The equation of state of the Hubbard model on the dimerized zigzag ladder

Spin-½ electrons move on an infinite one-dimensional lattice with sites A and B in each cell. Each cell's bonds, with the far end's cell offset in brackets, are of three types:
  α (strong): A–B, with t = 1
  β (weak): B–A(1), with t = 0.8
  γ (second neighbours): A–A(1), B–B(1), with t = −0.3
Each site has four bonds.

  H = −Σ_bonds t T_ij + Σ_sites U d_i,

with T_ij = Σ_σ (c†_iσ c_jσ + h.c.), n_i = n_i↑ + n_i↓ and d_i = n_i↑ n_i↓. Here U = 4. Let e(n) be the ground-state energy per site at n electrons per site. What do bounds on it prove about the chemical potential, the charge gap at n = 1 and phase separation?

Bounds are rounded outwards (lower ones down, upper ones up), and the lines' intercepts down; a tiny safety margin can shift even round values. Percentages come from the printed numbers.

Lower bounds come from Anderson's argument. In a symmetry-averaged state equivalent terms have equal means, so one cell of H − μ Σ n_i has the same mean as any cluster operator h with the same total coefficient for each type of term. That mean is at least the lowest level of h over all particle numbers. All sites are equivalent. The coefficients are optimized on the sites A0 B0 A1 B1, and then on A0 B0 A1 B1 A2 B2 A3 B3, there with T_ij and S_i·S_j allowed on further pairs (S_i the spin at i), in 6 s a point. Sites are named by position, so B1 is site B of cell 1. Upper bounds are from matrix-product states of bond dimension up to 56. The gap between the two is given relative to the energy that the upper bound gains over uncorrelated sites, filled at random so as to minimize just the on-site terms.

At n = 1, with sites numbered from 1 as listed, the coefficients on four sites, at μ = 0.86, round to
  h = −(T_12 + T_34)/2 − 0.8 T_23 + 0.6(T_13 + T_24)/2 + 0.89(d_1 + d_4)/2 + 7.11(d_2 + d_3)/2 + 0.35(n_1 + n_4)/2 − 2.07(n_2 + n_3)/2.
With 0, 1, 2, … electrons the lowest levels are about 0.00, −1.85, −2.837, −2.870, −2.877, −2.31, −1.64, 1.02, 4.56. The proved minimum gives e ≥ [−2.8771 + 0.86 × 2]/2 ≥ −0.5786.

The table's other lower bounds, including all those on 8 sites, come from separate certificates that are not shown. Unless stated otherwise, what follows uses the better lower bound in each row. Each certificate holds at every density, as a line of slope μ below e(n).
n | lower bound, 4 sites | lower bound, 8 sites | upper bound | uncorrelated sites | gap | the better bound's line
1/4 | −0.3206 | −0.3202 | −0.3143 | 0 | 1.9% | −0.0102 − 1.24n
1/2 | −0.6404 | −0.5945 | −0.5839 | 0 | 1.8% | −0.281 − 0.627n
3/4 | −0.6988 | −0.6247 | −0.6091 | 0 | 2.6% | −0.7732 + 0.198n
1 | −0.5786 | −0.5147 | −0.5097 | 0 | 0.98% | −2.0467 + 1.532n
7/6 | −0.1887 | −0.1099 | −0.0808 | 0.6667 | 3.9% | −3.3498 + 2.777n
5/4 | 0.0306 | 0.1327 | 0.1732 | 1.0000 | 4.9% | −3.8023 + 3.148n
3/2 | 0.9635 | 1.1132 | 1.1541 | 2.0000 | 4.8% | −5.6893 + 4.535n
5/3 | 1.9191 | 1.9684 | 1.9917 | 2.6667 | 3.5% | −7.1316 + 5.46n
7/4 | 2.3999 | 2.4329 | 2.4590 | 3.0000 | 4.8% | −7.9744 + 5.947n
Exactly, e(0) = 0 and e(2) = 4.

Since e is convex, its slopes on either side of n lie between those of any chords to a lower and a higher density. The best chords give:
  n = 1/4: μ ≥ (−0.3202 − 0)/0.25 ≥ −1.29 and μ ≤ (−0.5839 + 0.3202)/0.25 ≤ −1.05
  n = 1/2: μ ≥ (−0.5945 + 0.3143)/0.25 ≥ −1.13 and μ ≤ (−0.6091 + 0.5945)/0.25 ≤ −0.05
  n = 3/4: μ ≥ (−0.6247 + 0.5839)/0.25 ≥ −0.17 and μ ≤ (−0.5097 + 0.6247)/0.25 ≤ 0.46
  n = 1: μ ≥ (−0.5147 + 0.6091)/0.25 ≥ 0.37 and μ ≤ (−0.0808 + 0.5147)/(1/6) ≤ 2.61
  n = 7/6: μ ≥ (−0.1099 + 0.5097)/(1/6) ≥ 2.39 and μ ≤ (0.1732 + 0.1099)/(1/12) ≤ 3.40
  n = 5/4: μ ≥ (0.1327 + 0.5097)/0.25 ≥ 2.56 and μ ≤ (1.1541 − 0.1327)/0.25 ≤ 4.09
  n = 3/2: μ ≥ (1.1132 − 0.1732)/0.25 ≥ 3.76 and μ ≤ (1.9917 − 1.1132)/(1/6) ≤ 5.28
  n = 5/3: μ ≥ (1.9684 − 1.1541)/(1/6) ≥ 4.88 and μ ≤ (2.4590 − 1.9684)/(1/12) ≤ 5.89
  n = 7/4: μ ≥ (2.4329 − 1.9917)/(1/12) ≥ 5.29 and μ ≤ (4 − 2.4329)/0.25 ≤ 6.27
The charge gap at n = 1, the jump of the slope, is at most 2.61 − 0.37 = 2.24. Chords cannot show that it is positive.

If two densities coexist, e is linear between them. That rules out these pairs, and any that enclose them:
  0 and 1/2: mixed with weights 1/2 and 1/2, they have energy at least −0.2973, but e(1/4) ≤ −0.3143;
  1/4 and 3/4: mixed with weights 1/2 and 1/2, they have energy at least −0.4725, but e(1/2) ≤ −0.5839;
  1/2 and 1: mixed with weights 1/2 and 1/2, they have energy at least −0.5546, but e(3/4) ≤ −0.6091;
  3/4 and 7/6: mixed with weights 2/5 and 3/5, they have energy at least −0.3159, but e(1) ≤ −0.5097;
  7/6 and 3/2: mixed with weights 3/4 and 1/4, they have energy at least 0.1958, but e(5/4) ≤ 0.1732;
  5/4 and 5/3: mixed with weights 2/5 and 3/5, they have energy at least 1.2341, but e(3/2) ≤ 1.1541;
  3/2 and 7/4: mixed with weights 1/3 and 2/3, they have energy at least 1.9930, but e(5/3) ≤ 1.9917;
  5/3 and 2: mixed with weights 3/4 and 1/4, they have energy at least 2.4763, but e(7/4) ≤ 2.4590.

At a given μ the density minimizes e − μn. A line a + sn and a trial value Φ of e − μn then require a + (s − μ)n ≤ Φ.
  At μ = 0 the state with n = 3/4 reaches −0.6091, so n ≥ (−0.6091 + 0.2810)/(−0.627) ≥ 0.52 and n ≤ (−0.6091 + 0.7732)/0.198 ≤ 0.83.
  At μ = 1.5 the state with n = 1 reaches −2.0097, so n ≥ (−2.0097 + 0.7732)/(0.198 − 1.5) ≥ 0.94 and n ≤ (−2.0097 + 3.3498)/(2.777 − 1.5) ≤ 1.05.
  At μ = 3 the state with n = 7/6 reaches −3.5808, so n ≥ (−3.5808 + 2.0467)/(1.532 − 3) ≥ 1.04 and n ≤ (−3.5808 + 5.6893)/(4.535 − 3) ≤ 1.38.
  At μ = 4.5 the state with n = 3/2 reaches −5.5959, so n ≥ (−5.5959 + 3.8023)/(3.148 − 4.5) ≥ 1.32 and n ≤ (−5.5959 + 7.1316)/(5.46 − 4.5) ≤ 1.60.